Spin-3/2 Ising model on the two-sublattice honeycomb lattice, with J₁, J₂ and D

The infinite two-sublattice honeycomb lattice consists of the integer points (x, y) with x − y ≡ 1 (type A) or 2 (type B) mod 3, with metric R² = x² + xy + y². Each site has a doubled spin S = ±1 or ±3, and H = Σ J SᵢSⱼ + Σ D Sᵢ², counting each pair once, with couplings labelled by symmetry class.

class | R² | example | pairs per site
1 | 1 | (1,0) to (0,1), A–B | 3/2
2 | 3 | (1,0) to (0,2), A–A | 3/2

Bound the ground-state energy per site, E₀, for (J₁, J₂, D) = (3, 1, 3), (2, 1, 2), (−8, 4, 7) and (20, 12, 13).

With spatial averages Q = ⟨S²⟩ and C = ⟨SᵢSⱼ⟩, the energy per site is E = (3/2)J₁C₁ + (3/2)J₂C₂ + (1/2)DQ_A + (1/2)DQ_B. An inequality that holds in every state of a small cluster can be averaged over all the cluster's symmetry images. That makes it a linear constraint on these moments in any configuration, periodic or not. Below, a, b, c, … are the values on a cluster's sites, in order, and brackets give the classes of their pairs. Each step adds a constraint that the last optimum violates, and minimizes E again. The steps were picked from a wider search, with the final certificate known.

For (3, 1, 3), E = (3/2)Q_A + (3/2)Q_B + (9/2)C₁ + (3/2)C₂. Term by term, E ≥ −51 at the moments (Q_A, Q_B, C₁, C₂) = (1, 1, −9, −9).
On the pair a (1,0), b (0,1) [types AB; in class 1], L₁ = ⟨(a+b)²⟩ = Q_A + Q_B + 2C₁ ≥ 0. It was −16 at the last optimum; now linear programming gives E ≥ −27 at (9, 9, −9, −9).
On the triangle a (1,0), b (0,1), c (0,2) [types ABA; ab, bc in class 1; ac in 2], ⟨(2a+3b+2c)²⟩ = 8Q_A + 9Q_B + 24C₁ + 8C₂ ≥ 1, as the sum is odd, so L₂ = −1 + 8Q_A + 9Q_B + 24C₁ + 8C₂ ≥ 0. It was −136; now E ≥ −3/2 at (1, 9, −5, 4).
On the sites of L₁, 3a² + b² + 4ab ≥ 0 in all 4² states, so L₃ = 3Q_A + Q_B + 4C₁ ≥ 0. It was −8, but (1, 9, −3, −2) still reaches −3/2.
On (1,0), (0,2) [types AA; in class 2], ⟨(a+b)²⟩ = 2Q_A + 2C₂, so L₄ = Q_A + C₂ ≥ 0. It was −1, but (13/9, 9, −10/3, −13/9) still reaches −3/2.
On the sites of L₂, (a+b+c)² ≥ 1 gives L₅ = −1 + 2Q_A + Q_B + 4C₁ + 2C₂ ≥ 0. It was −16/3, but (5, 9, −6, 3) still reaches −3/2.
On the centred triangle a (1,0), b (−1,1), c (0,1), d (0,2) [types AABA; ac, bc, cd in 1; ab, ad, bd in 2], ⟨(a+b+2c+d)²⟩ = 3Q_A + 4Q_B + 12C₁ + 6C₂ ≥ 1, so L₆ = −1 + 3Q_A + 4Q_B + 12C₁ + 6C₂ ≥ 0. It was −4, but (23/3, 9, −8, 19/3) still reaches −3/2.
On the sites of L₂, 3a² + 8b² + 3c² + 10ab + 6ac + 10bc ≥ 0 in all 4³ states, so L₇ = 3Q_A + 4Q_B + 10C₁ + 3C₂ ≥ 0. It was −2; now E ≥ −1 at (19/3, 9, −7, 5).
The certificate is E + 1 = (1/8)L₃ + (1/8)L₆ + (1/4)L₇ + (1/8)(9 − Q_B), in which no term is negative. From above, a search of periodic cells suggests S = +1 at (1,0); S = +3 at (2,1), (0,2); otherwise S = −3, with periods (3,0), (0,3) (6-site √3×√3 cell). Per cell SᵢSⱼ sums to −63 over 9 and 45 over 9 pairs, which matches the optimum, so E₀ = −1.
Relative to the ordering energy (a uniformly random configuration’s energy minus this one’s), 15 + 1 = 16, the gap went 313%, 163%, 3.1%, 3.1%, 3.1%, 3.1%, 3.1%, 0, and dropping one constraint reopens it to 3.1% (L₃), 3.1% (L₆) or 3.1% (L₇). For general couplings the multipliers are (6J₂ + 8D − 9J₁)/24 on L₃, (18J₂ + 4D − 9J₁)/24 on L₆, (9J₁ − 12J₂ − 4D)/12 on L₇ and (27J₁ − 18J₂ − 20D)/24 on (9 − Q_B). Varying J₂ alone, the proof holds for 5/6 ≤ J₂ ≤ 7/6. Below 5/6 the structure is beaten by S = −3 on type A and S = +3 on type B, with moments (9, 9, −9, 9).

For (2, 1, 2), E = Q_A + Q_B + 3C₁ + (3/2)C₂. With L₁ to L₇, E ≥ 1/2 at (1, 1, −1, 1).
The certificate is E − 1/2 = (1/4)L₆ + (1/4)(−1 + Q_A). Take S = −1 where x + y ≡ 0 mod 2; otherwise S = +1 (4-site cell). Per cell SᵢSⱼ sums to −2 over 6 and −2 over 6 pairs, and the moments are (1, 1, −1/3, −1/3), so E₀ = 1/2.
Relative to the ordering energy, 10 − 1/2 = 19/2, dropping one constraint reopens the gap to 42% (L₆). The simpler choice of S = −3 on type A and S = +3 on type B has moments (9, 9, −9, 9), so the certificate's nonzero terms are L₆ = 8 and −1 + Q_A = 8, and it lies (1/4)·8 + (1/4)·8 = 4 above the lower bound.

For (−8, 4, 7), E = (7/2)Q_A + (7/2)Q_B − 12C₁ + 6C₂. With L₁ to L₇, E ≥ −127 at (9, 1, 9, −9).
On the sites of L₁, L₈ = ⟨(a−b)²⟩ = Q_A + Q_B − 2C₁ ≥ 0. It was −8; now E ≥ −99 at (9, 9, 9, −9).
On the sites of L₂, (a−b+c)² ≥ 1 gives L₉ = −1 + 2Q_A + Q_B − 4C₁ + 2C₂ ≥ 0. It was −28; now E ≥ −19 at (9, 1, 5, 1).
On the sites of L₂, (2a−3b+2c)² ≥ 1 gives L₁₀ = −1 + 8Q_A + 9Q_B − 24C₁ + 8C₂ ≥ 0. It was −32, but (9, 1, 1, −7) still reaches −19.
On (1,0), (−1,1), (0,2) [types AAA; all pairs in class 2], (a+b+c)² ≥ 1 gives L₁₁ = −1 + 3Q_A + 6C₂ ≥ 0. It was −16; now E ≥ −155/9 at (9, 41/9, 29/9, −13/3).
On the sites of L₂, −ab + ac − bc ≥ −9 in all 4³ states, so L₁₂ = 9 − 2C₁ + C₂ ≥ 0. It was −16/9; now E ≥ −401/27 at (9, 59/27, 7/3, −13/3).
On the sites of L₁₁, ab + ac + bc ≥ −9 in all 4³ states, so L₁₃ = 3 + C₂ ≥ 0. It was −4/3; now E ≥ −67/5 at (37/5, 21/5, 3, −3).
On the sites of L₆, ⟨(a+b−2c+d)²⟩ = 3Q_A + 4Q_B − 12C₁ + 6C₂ ≥ 1, so L₁₄ = −1 + 3Q_A + 4Q_B − 12C₁ + 6C₂ ≥ 0. It was −16; now E ≥ −5/3 at (11/3, 9, 6, 13/3).
The certificate is E + 5/3 = (1/2)L₉ + (5/6)L₁₄ + (1/3)(9 − Q_B). Take S = −1 at (1,0), (0,2); otherwise S = −3, with periods (3,0), (0,3) (6-site √3×√3 cell). Per cell SᵢSⱼ sums to 45 over 9 and 21 over 9 pairs, and the moments are (11/3, 9, 5, 7/3), so E₀ = −5/3.
Relative to the ordering energy, 35 + 5/3 = 110/3, the gap went 342%, 265%, 47%, 47%, 42%, 36%, 32%, 0, and dropping one constraint reopens it to 3.6% (L₉) or 32% (L₁₄). The simpler choice of S = −1 where x − y ≡ 1, 2 mod 6; otherwise S = +1 (4-site cell) has moments (1, 1, 1/3, −1/3), so the certificate's nonzero term is 9 − Q_B = 8, and it lies (1/3)·8 = 8/3 above the lower bound.

For (20, 12, 13), E = (13/2)Q_A + (13/2)Q_B + 30C₁ + 18C₂. With L₁ to L₁₄, E ≥ −47 at (9, 9, −11/3, −3).
On the sites of L₆, ⟨(2a+2b+3c+2d)²⟩ = 12Q_A + 9Q_B + 36C₁ + 24C₂ ≥ 1, so L₁₅ = −1 + 12Q_A + 9Q_B + 36C₁ + 24C₂ ≥ 0. It was −16; now E ≥ −39 at (9, 9, −5, −1/3).
On the sites of L₆, 3c² + 2ab + 4ac + 2ad + 4bc + 2bd + 4cd ≥ −27 in all 4⁴ states, so L₁₆ = 9 + Q_B + 4C₁ + 2C₂ ≥ 0. It was −8/3; now E ≥ −97/3 at (19/3, 9, −5, 1).
The certificate is E + 97/3 = (1/6)L₆ + (1/2)L₁₅ + (5/2)L₁₆ + (7/6)(9 − Q_B). Take S = −1 at (1,0); S = +3 at (2,1), (0,2); otherwise S = −3, with periods (3,0), (0,3) (6-site √3×√3 cell). Per cell SᵢSⱼ sums to −45 over 9 and 9 over 9 pairs, which matches the optimum, so E₀ = −97/3.
Relative to the ordering energy, 65 + 97/3 = 292/3, the gap went 15%, 6.8%, 0, and dropping one constraint reopens it to 0.59% (L₆), 12% (L₁₅) or 6.8% (L₁₆). For general couplings the multipliers are (3J₁ − 6J₂ + D)/6 on L₆, (2J₂ − J₁)/8 on L₁₅, (3J₂ − 2D)/4 on L₁₆ and (21J₁ − 24J₂ − 8D)/24 on (9 − Q_B). Varying D alone, the proof holds for 12 ≤ D ≤ 33/2.

The searches whose results were kept took 0.3 s.